An electron in a spherical shell with a metal core: local-energy bounds

In effective atomic units, H = −½∇² − 1.5/(r² − 9) acts in the 3D continuum region 3 < r < 9, with ψ = 0 on both walls. The potential is the attraction to the electron's image in a grounded metal core. Bound E, the lowest level with ℓ = 0, from both sides. Levels are counted within that sector.

Bounds are rounded outwards (lower ones down, upper ones up). Gaps come from the printed numbers.

Put r = 3 + 6x and write the radial function as f(x)/r. On 0 < x < 1,
  Hf = [−(x + x²)f″ − 3f]/(72x + 72x²).
The boundary conditions are f(0) = 0 and f(1) = 0. If f > 0 inside, E lies between the extremes of the local energy e = Hf/f (Barta). For e to stay finite, f needs f″(0) = −3f′(0) and f″(1) = 0.

Degree 3 allows:
  f = x(1 − x)(2 − x) = 2x − 3x² + x³,
  f′ = 2 − 6x + 3x²,
  f″ = −6 + 6x,
  (72x + 72x²)·Hf = 9x² − 9x³,
  e = 1/(16 + 8x − 8x²).
Expand both polynomials in x^j(1 − x)^(2 − j):
j | numerator | denominator | ratio
0 | 1 | 16 | 0.0625
1 | 2 | 40 | 0.0500
2 | 1 | 16 | 0.0625
The denominators are positive, so f has no other zero and e is a weighted mean of the ratios. Rows 1 and 0 prove 0.0500 ≤ E ≤ 0.0625. Subdivision sharpens that to 0.0555 ≤ E ≤ 0.0626, with e least near x = 0.50.

Degree 9 does better:
  f = x(1 − x)(1304 − 652x + 94x² − 241x³ + 234x⁴ − 122x⁵ + 44x⁶ − 8x⁷) = 1304x − 1956x² + 746x³ − 335x⁴ + 475x⁵ − 356x⁶ + 166x⁷ − 52x⁸ + 8x⁹,
  f′ = 1304 − 3912x + 2238x² − 1340x³ + 2375x⁴ − 2136x⁵ + 1162x⁶ − 416x⁷ + 72x⁸,
  f″ = −3912 + 4476x − 4020x² + 9500x³ − 10680x⁴ + 6972x⁵ − 2912x⁶ + 576x⁷,
  (72x + 72x²)·Hf = 5304x² − 2694x³ − 4475x⁴ − 245x⁵ + 4776x⁶ − 4558x⁷ + 2492x⁸ − 600x⁹,
  e = (5304 + 2610x − 1865x² − 2110x³ + 2666x⁴ − 1892x⁵ + 600x⁶)/(93888 + 46944x − 40176x² − 10584x³ − 504x⁴ + 8064x⁵ − 5616x⁶ + 2592x⁷ − 576x⁸).
Expand both polynomials in x^j(1 − x)^(8 − j):
j | numerator | denominator | ratio
0 | 5304 | 93888 | 0.0564928
1 | 45042 | 798048 | 0.0564402
2 | 164917 | 2917296 | 0.0565308
3 | 338534 | 5991912 | 0.0564985
4 | 426771 | 7559136 | 0.0564576
5 | 338746 | 5997456 | 0.0564816
6 | 165167 | 2921760 | 0.0565300
7 | 45150 | 799272 | 0.0564889
8 | 5313 | 94032 | 0.0565020
Rows 1 and 2 prove 0.0564402 ≤ E ≤ 0.0565308. Subdivision sharpens that to 0.0564780 ≤ E ≤ 0.0565021, with e least near x = 0.08.

The next level in the sector is Δ ≈ 0.387 higher. Polynomials fitted to flatten e about a numerical solution's energy, checked exactly, give:
degree | lower | upper | gap/Δ | seconds
5 | 0.0554 | 0.0635 | 0.021 | 0.007
7 | 0.05637 | 0.05662 | 6.5e-4 | 0.009
9 | 0.0564859 | 0.0564946 | 2.2e-5 | 0.02
11 | 0.05649002 | 0.05649032 | 7.8e-7 | 0.02

At E ≈ 0.05649 the eigenfunction's series begins x − 1.5x² + 0.572x³ − 0.260x⁴ + 0.383x⁵, and f/1304 begins x − 1.5x² + 0.572x³ − 0.257x⁴ + 0.364x⁵. The printed f of degree 9 has ⟨r⟩ ≈ 5.720, against 5.720 for the eigenfunction (both uncertified). Its bounds are 6.2e-5 Δ apart, while its mean energy agrees with E to 1e-8 Δ.

Local-energy bounds on the lowest level at four values of ℓ:
ℓ | lower | upper
0 | 0.05649 | 0.05650
1 | 0.09044 | 0.09045
2 | 0.15567 | 0.15568
3 | 0.24749 | 0.24750
So E lies below every level of ℓ = 1, 2 and 3.